The low levels of Li₂H₂⁷⁺ as a trapezoid

Nuclei 1,2 (charge 1) are at height z = 0, 0.4 from the z axis, at azimuths 0° and 180°; nuclei 3,4 (charge 3) are at height z = 0.8, 0.8 from the z axis, at azimuths 0° and 180°. They are held fixed. An electron in ℝ³, at distances r₁, …, r₄ from them, has H = −½Δ − 1/r₁ − 1/r₂ − 3/r₃ − 3/r₄ in atomic units. Which levels lie below −4.06125, and in what order?

Bounds are rounded outwards (lower ones down, upper ones up). Gaps come from the printed bounds.

The point group C₂v makes the sites within {1,2} and {3,4} equivalent. Its 4 symmetry sectors are named here by a function that belongs to each, about the centroid, (s) being the invariant one. The second level of (s) is called 2(s). One s orbital on each of the 4 sites spans 2×(s) and 2×(x), and the 12 p orbitals span 4×(s), 4×(x), 2×(y) and 2×(xy).

The table gives the distances Rᵢⱼ and, from their unrounded values, the potential of the other charges Zⱼ and ⟨H⟩ (rounded up) in each nucleus's own 1s orbital.
site | to 1 | to 2 | to 3 | to 4 | Σ Zⱼ/Rᵢⱼ | 1s energy
1 | 0 | 0.8 | 0.894 | 1.44 | 6.68 | −5.38
3 | 0.894 | 1.44 | 0 | 1.6 | 3.69 | −8.16

By Birman–Schwinger, the levels below −(2.85)²/2 are as many as the eigenvalues above 2.85 of Σ ZᵢPᵢₙ/n, where Zᵢ is site i's charge and Pᵢₙ projects on its shell n of Sturmians (hydrogen orbitals with exponent 2.85) in the inner product of −½Δ + 4.06125. Past shell N, replacing 1/n by 0 can only lower that count, and by 1/(N+1) only raise it. The larger count is finite once 8/(N+1) < 2.85, from N = 2 on. Interval arithmetic gives these numbers of levels in each sector, and of states in all:
N | (s) | (x) | (y) | others | states | time
2 | 1–6 | 1–5 | 0–1 | 0–1 | 2–13 | 30 ms
3 | 2–4 | 1–2 | 0–1 | 0 | 3–7 | 30 ms
4 | 2–3 | 1–2 | 1 | 0 | 4–6 | 40 ms
6 | 3 | 1 | 1 | 0 | 5 | 70 ms
So exactly 5 states, not counting spin, lie below −4.06125.

Moving the exponent from 2.85 until a count changes encloses each level E.
level | N=4 (0.1 s) | N=8 (0.4 s) | N=13 (3.8 s) | functions | last gap/(−E)
1(s) | [−9.05, −8.04] | [−8.70, −8.52] | [−8.643, −8.593] | 910 | 0.6%
2(s) | [−5.82, −5.07] | [−5.56, −5.45] | [−5.528, −5.498] | 910 | 0.5%
3(s) | [−4.51, −3.57] | [−4.287, −4.193] | [−4.260, −4.234] | 910 | 0.6%
1(x) | [−8.59, −7.00] | [−8.07, −7.80] | [−7.995, −7.918] | 910 | 1%
1(y) | [−4.56, −4.36] | [−4.511, −4.499] | [−4.5087, −4.5069] | 728 | 0.04%
Of 7 pairs of levels in different sectors, these columns order 5, 7 and 7. N = 13 proves 1(s) < 1(x) < 2(s) < 1(y) < 3(s).

The first excitation, to 1(x), costs between 0.598 and 0.725.

With all lengths times 2, N = 13 gives 1(s) in [−6.47, −6.22], 1(x) in [−6.46, −6.20], 2(s) in [−3.978, −3.945], 1(y) in [−3.0563, −3.0498] and 3(s) in [−3.233, −3.213]. So on the way 1(y) crosses 3(s).